17 strictly correlated electrons in a Gaussian dot with an exponential core

In the continuous plane, 17 electrons have a density ρ that is the sum of a part ∝ exp(−2r), holding 1, and a part ∝ exp(−r²/4), holding 16. Pairs at distance d repel with w = 1/d. V is the least mean repulsion of any plan, a joint distribution of the 17 positions with density ρ.

Bounds on V are rounded outwards (lower ones down, upper ones up), and percentages come from the printed numbers unless stated otherwise.

A first bound uses only ∫r²ρ = 1·1.5 + 16·4 = 65.5. As Σ_{i<j} d² = 17Σ|r_i|² − |Σr_i|², the mean d² of the 136 pairs is at most (1/8)·65.5 = 8.1875, and since w is falling and convex in d², V is at least 136 times w at that d²: V ≥ 47.5.

Upper bounds. The mean number N(r) within r is 1, 2, … at r = 0.446, 0.654, 0.826, 0.980, 1.13, 1.27, 1.40, 1.54, 1.69, 1.84, 2.00, 2.17, 2.37, 2.60, 2.89, 3.34. Cut ρ into 1700 thin annuli of equal weight, deal them into 100 equally likely configurations, optimize each one's angles and rotate it at random. Placing electrons at N(r) = t, 1 + t, 2 + t, … for 0 < t < 1 gives V ≤ 67.009, the zigzag t, 2 − t, 2 + t, 4 − t, 4 + t, … gives 66.904, and annealing the deal gives 66.853 (8 s).

Lower bounds. Suppose w ≥ g = u(r) + u(r′) + Σ_{l≤L} K_l(r, r′) cos lθ at all radii and mutual angles θ, where each kernel K_l is positive semidefinite. Summed over all pairs and self-pairs, its term is a sum of squared multipole moments, which average at least those of ρ (zero for l > 0). So V ≥ 16∫ρu + ½∬ρρK₀ − ½Σ∫ρK_l(r, r). A semidefinite program finds g in 20 radial splines, and interval arithmetic checks it everywhere, lowering it slightly where needed. Gaps to the best plan are relative to its repulsion:
L | unknowns | V ≥ | gap | time | g at r = r′ = 1.6
0 | 210 | 46.380 | 31% | 5 s | 0.312
1 | 420 | 59.073 | 12% | 9 s | 0.441 + 0.191 cos θ
2 | 630 | 63.715 | 4.7% | 8 s | 0.516 + 0.299 cos θ + 0.096 cos 2θ
3 | 840 | 65.624 | 1.8% | 10 s | 0.565 + 0.372 cos θ + 0.155 cos 2θ + 0.051 cos 3θ
4 | 1050 | 66.398 | 0.68% | 9 s | 0.599 + 0.425 cos θ + 0.195 cos 2θ + 0.084 cos 3θ + 0.027 cos 4θ
6 | 1470 | 66.777 | 0.11% | 16 s | 0.634 + 0.483 cos θ + 0.243 cos 2θ + 0.122 cos 3θ + 0.057 cos 4θ + 0.022 cos 5θ + 0.006 cos 6θ
8 | 1890 | 66.789 | 0.096% | 17 s | 0.638 + 0.490 cos θ + 0.249 cos 2θ + 0.128 cos 3θ + 0.061 cos 4θ + 0.026 cos 5θ + 0.008 cos 6θ + 0.002 cos 7θ
12 | 2730 | 66.790 | 0.094% | 39 s | 0.638 + 0.490 cos θ + 0.249 cos 2θ + 0.128 cos 3θ + 0.061 cos 4θ + 0.026 cos 5θ + 0.009 cos 6θ + 0.002 cos 7θ
Terms of g under 0.0005 in size are left out.

So 66.790 ≤ V ≤ 66.853. What follows is uncertified. In the best plan, multipole fluctuations account for 5% of the unrounded gap (l = 1), 9% (l = 2), 6% (l = 3), 4% (l = 4), 3% (l = 5), 3% (l = 6) and 3% (l = 7). The rest is any other l, w − g on the plan's pairs, and discretization.

The bound's derivative approximates the Kantorovich potential v = δV/δρ; a trap −v would balance the repulsion. The last three columns are averages over the best plan, for an electron at r and for the count within r:
r | N(r) | ρ | v − v(4.2) | r² × outward force | distance to nearest neighbour | count's variance
0.19 | 0.20 | 1.7 | 8.24 | 0.03 | 0.82 | 0.2
0.34 | 0.60 | 1.6 | 8.07 | 0.15 | 0.80 | 0.2
0.72 | 2.37 | 1.3 | 7.34 | 1.25 | 0.86 | 0.4
1 | 4.13 | 1.1 | 6.62 | 2.79 | 0.89 | 0.3
1.2 | 5.53 | 0.95 | 6.05 | 4.22 | 0.93 | 0.2
1.5 | 7.68 | 0.76 | 5.16 | 6.67 | 1.0 | 0.3
1.7 | 9.08 | 0.64 | 4.57 | 8.37 | 1.1 | 0.6
2 | 11.02 | 0.48 | 3.72 | 10.82 | 1.2 | 0.3
2.3 | 12.68 | 0.35 | 2.95 | 12.80 | 1.3 | 0.3
2.8 | 14.72 | 0.18 | 1.88 | 14.81 | 1.6 | 0.4
3.6 | 16.37 | 0.050 | 0.645 | 16.18 | 2.0 | 0.3
4.2 | 16.80 | 0.016 | 0 | 16.53 | 2.5 | 0.2

How closely the rounded series for g follow w at r = r′ = 1.6 (rounded and not yet lowered, they can slightly exceed it):
θ | w | L = 1 | L = 2 | L = 4 | L = 12
15° | 2.394 | 0.625 | 0.888 | 1.251 | 1.454
30° | 1.207 | 0.606 | 0.823 | 1.051 | 1.123
45° | 0.817 | 0.576 | 0.727 | 0.813 | 0.816
60° | 0.625 | 0.537 | 0.618 | 0.617 | 0.623
75° | 0.513 | 0.490 | 0.510 | 0.494 | 0.512
90° | 0.442 | 0.441 | 0.420 | 0.431 | 0.441
105° | 0.394 | 0.392 | 0.355 | 0.393 | 0.393
120° | 0.361 | 0.346 | 0.319 | 0.360 | 0.361
150° | 0.324 | 0.276 | 0.305 | 0.315 | 0.323
180° | 0.312 | 0.250 | 0.313 | 0.312 | 0.311

Each program's dual is a relaxed pair distribution. In any plan 17 + 2⟨Σ_{i<j} cos lθ⟩ is a mean square, but these distributions need to keep it nonnegative only for l ≤ L:
l | L = 1 | L = 2 | L = 4 | L = 12 | plan
1 | 0.1 | 0.3 | 0.1 | 0.1 | 0.2
2 | −246 | 0.3 | 1.2 | 0.6 | 0.5
3 | 62 | −231 | 1.7 | 4 | 4
4 | 263 | 78 | 4 | 1.6 | 1.0
5 | −54 | 36 | −172 | 6 | 8
6 | −200 | 223 | 97 | 18 | 8